Is there a gap in a qubit chain with the move 0111 ↔ 1000?

Each site of an infinite chain has the states |0⟩, |1⟩, and H = Σhᵢ, where hᵢ acts on 4 consecutive sites as P₁ + P₂, with orthogonal projectors on
P₁: 2|0111⟩ + 3|1000⟩
P₂: the span of |0001⟩, |1001⟩, |1101⟩
Bound Δ, the infimum of the positive spectrum over all finite defects and domain walls between zero-energy states.

All bounds are rounded outwards (lower ones down, upper ones up). The percentage width comes from the printed bounds, as does the percentage after “at least”, which is rounded down.

Up to period 3, the repeating patterns on which no term acts are 0, 1 and 01.

Upper bounds. H maps a finite defect in such patterns only to other shapes and positions of it, and any positive level among these is at least Δ. A search of hundreds of defects for low levels gave these examples:
- …000 11 1010… and …000 1000 0101… form a closed class, which stays in place. On it 13H = [[30,6], [6,35]]. Here the lowest level is 2.
- …111 00 0101… and …111 0111 1010… form a closed class, which stays in place. On it 13H = [[22,6], [6,30]]. Here the lowest level is (26 − 2√13)/13 ≤ 1.446.
- …000 1010… cannot move. On it H = 1.
- …0101 111… reaches more than 1000 shapes. Keeping 3, 10, 40, 200, 1000 of them, always adding the narrowest neighbour (widths up to 7, 28, 118, 598, 2998), and minimizing ⟨H²⟩/⟨H⟩, which ignores zero modes, gives Δ ≤ 0.1872, 0.185105, 0.185105, 0.185105, 0.185105.

On 5 sites, h₁+h₂ splits the strings on which it acts into connected classes:
00001 (and 10 more with this spectrum): 1
00111 01000 (and 2 more with this spectrum): [[4,6], [6,9]]/13, eigenvalues 0, 1
01111 10001: [[4,6], [6,22]]/13, characteristic polynomial 13x² − 26x + 4, eigenvalues (13 − 3√13)/13, (13 + 3√13)/13

On 7 sites, h₁+h₂+h₃+h₄ has these classes:
0000001 (and 46 more with this spectrum): 1
0000111 0001000 (and 10 more with this spectrum): [[17,6], [6,22]]/13, eigenvalues 1, 2
0001001 (and 5 more with this spectrum): 2
0001110 0010000 (and 4 more with this spectrum): [[17,6], [6,9]]/13, characteristic polynomial 13x² − 26x + 9, eigenvalues (13 − 2√13)/13, (13 + 2√13)/13
0010111 0011000 (and 4 more with this spectrum): [[4,6], [6,9]]/13, eigenvalues 0, 1
0011110 0100010 (and 6 more with this spectrum): [[4,6], [6,22]]/13, characteristic polynomial 13x² − 26x + 4, eigenvalues (13 − 3√13)/13, (13 + 3√13)/13
0110111 0111000 1000000: [[17,6,0], [6,13,6], [0,6,9]]/13, characteristic polynomial (x − 1)(169x² − 338x + 81), eigenvalues (13 − 2√22)/13, 1, (13 + 2√22)/13
0111111 1000111 1001000: [[4,6,0], [6,26,6], [0,6,22]]/13, characteristic polynomial 169x³ − 676x² + 692x − 104, eigenvalues 0.181, 1.42, 2.40

Lower bounds. Let εₘ be the least nonzero level of m consecutive terms with open ends. Terms more than 3 apart commute, so their products are ≥ 0, and ‖h‖ ≤ 1. Squaring the block and adding its translates, as Knabe did, then gives Δ ≥ (mεₘ − 3²)/(m − 3), which no length below makes positive. More flexibly, a semidefinite program makes Σᵢⱼhᵢhⱼ/(m − |i − j|) − γΣhᵢ/m + Y⊗1 − 1⊗Y ≥ 0 on the block, where Y acts on the excited states of m − 1 terms, within each class of strings that they connect. Over all translates Y cancels and only distant products are missing, so H² ≥ γH and Δ ≥ γ.
m | largest matrix | εₘ ≥ | in the class of | unknowns in Y | γ | seconds
4 | 3 | 0.1679 | 0011110 | 55 | fails (≈ −0.18) | 0.08
5 | 4 | 0.1679 | 00101111 | 139 | fails (≈ −0.18) | 0.1
6 | 4 | 0.1679 | 001011110 | 325 | 0.1800 | 2
7 | 5 | 0.1679 | 0010101111 | 717 | 0.18463 | 5
8 | 6 | 0.1679 | 00101011110 | 1567 | 0.185023 | 9.6
9 | 8 | 0.1679 | 001010101111 | 3393 | 0.185028 | 32

What mattered at m = 8. Each version of that inequality is limited by a worst block state (uncertified), whose products at distance 0, 1, … add up to about the best γ, in units of its energy. With Y = 0 it has ≈0, ≈0, 6, 19, 19, 19, 25, 12% of its energy on successive terms (averaged over degenerate states), whereas Y forces equal shares.
version | % of its energy in the leading parts of h | products by distance | γ
Y = 0 | P₁: 75, P₂: 25 | 1.000, ≈0, −0.523, −0.522, ≈0, ≈0, ≈0, ≈0 | none
no products beyond distance 3 | P₁: 75, P₂: 25 | 1.000, ≈0, −0.406, −0.477 | 0.117
full | P₁: 62, P₂: 38 | 1.000, −0.785, 0.169, −0.223, 0.020, ≈0, 0.004, 0.0003 | 0.185023

So 0.185028 ≤ Δ ≤ 0.185105, a width of 0.042% of the upper bound. The level ε₉ ≤ 0.1680, with ≈0, ≈0, ≈0, ≈0, 6, 28, 33, 22, 11% of its energy on successive terms (averaged over its degenerate states), lies at least 9.2% below Δ: the ends put it inside the bulk gap.